Bose–Bose mixture on the simple cubic lattice at filling 1/2 + 1/2

Each site of the infinite simple cubic lattice holds any number of bosons a and b, with n = n_a + n_b. A site has 6 neighbours.
H = −Σ_⟨ij⟩ K_ij + Σ u_i, with K_ij = a_i†a_j + b_i†b_j + h.c. and u = 3n_a(n_a − 1) + 3n_b(n_b − 1) − (3/2)n_a n_b.
Bound e, the lowest energy per site at mean density ⟨n_a⟩ = 1/2 and ⟨n_b⟩ = 1/2.

Bounds and percentage ranges are rounded outwards (lower ends down, upper ends up). Gaps and other percentages come from the printed numbers.

Anderson's bound writes H as a sum of overlapping cluster Hamiltonians h, each at least its lowest level. A chemical potential handles the density: replacing u by v = u + 5n shifts e by 5. Each h conserves N = Σ n, so small N can be diagonalized (levels at or near the minimum are rounded down, to certified floors). For the tail of large N, h is bounded by a sum of one-site floors, since ±K_ij ≤ n_i + n_j, and minimizing over the composition gives u ≥ (9/8)n² − 3n.
A bond has h = −K₁₂ + (1/6)(v₁ + v₂). On |a, b⟩, |ab, 0⟩ (symmetrized) it is [5/3, −2; −2, 17/12]. For N = 0…6 the lowest levels, with their (N_a, N_b), are 0, −0.167 (1, 0), −0.4623 (1, 1), −0.317 (2, 1), −0.297 (2, 2), 0.201 (3, 2), 0.573 (3, 3). For whole n the floor is 0.1875n² − (2/3)n ≥ 0.6n − 2.1125 on each end, so h ≥ 0.6N − 4.225, which is at least −0.025 from N = 7 on. So e ≥ −5 + 3 × (−0.4623) ≥ −6.387.

Trial states bound e from above. The best Gutzwiller product of one-site states that was found has probabilities P(0), P(1), … ≈ 0.332, 0.403, 0.206, 0.051, 0.007, 0.001, <0.001, … with |⟨a⟩| = 0.69 and |⟨b⟩| = 0.69. From its unrounded amplitudes, on-site energy 0.356 and hopping −5.694 give e ≤ −5.338. Products of clusters of 2 sites, holding 1/6 of the bonds, give −5.344.

In the table, a cluster's bonds first have equal weights within a class, each with its share of its ends. Then each u, n_a, n_b and bond gets its own weight. The chemical potential is optimized for every entry. Sectors up to the listed N are certified one by one, on symmetric states, which hold the lowest level by Perron–Frobenius. Gaps from the reweighted bounds to −5.344 are relative to T = 5.69, the size of the hopping energy in the cluster product.
clusters | sites | N ≤ | states in the largest sector | e ≥ (equal) | e ≥ (reweighted) | gap | seconds
bonds | 2 | 18 | 50 | −6.387 | −6.387 | 18% | 0.5
pairs of adjacent bonds | 3 | 11 | 300 | −5.910 | −5.907 | 9.9% | 2
4-rings | 4 | 14 | 1900 | −5.834 | −5.834 | 8.6% | 3

At the optimum the 4-site cluster has N = 4, and P(n) ≈ 0.303, 0.433, 0.228, 0.034, 0.002, <0.001, …, against 0.332, 0.403, 0.206, 0.051, 0.007, 0.001, <0.001, … in the cluster product. Thus −5.834 ≤ e ≤ −5.344, and the Gutzwiller bound is too high by 0.10% to 8.8% of T.

With the hopping scaled by s, using reweighted pairs of adjacent bonds:
s | e ≥ | Gutzwiller e ≤
1/4 | −1.661 | −1.364
1/2 | −3.018 | −2.580
3/4 | −4.448 | −3.931
5/4 | −7.380 | −6.773
3/2 | −8.861 | −8.225
2 | −11.835 | −11.158
As e is concave in s, the true hopping energy at s = 1 is at least (−11.835 + 5.344)/1 = −6.491 and at most (−5.344 + 1.661)/0.75 < −4.910.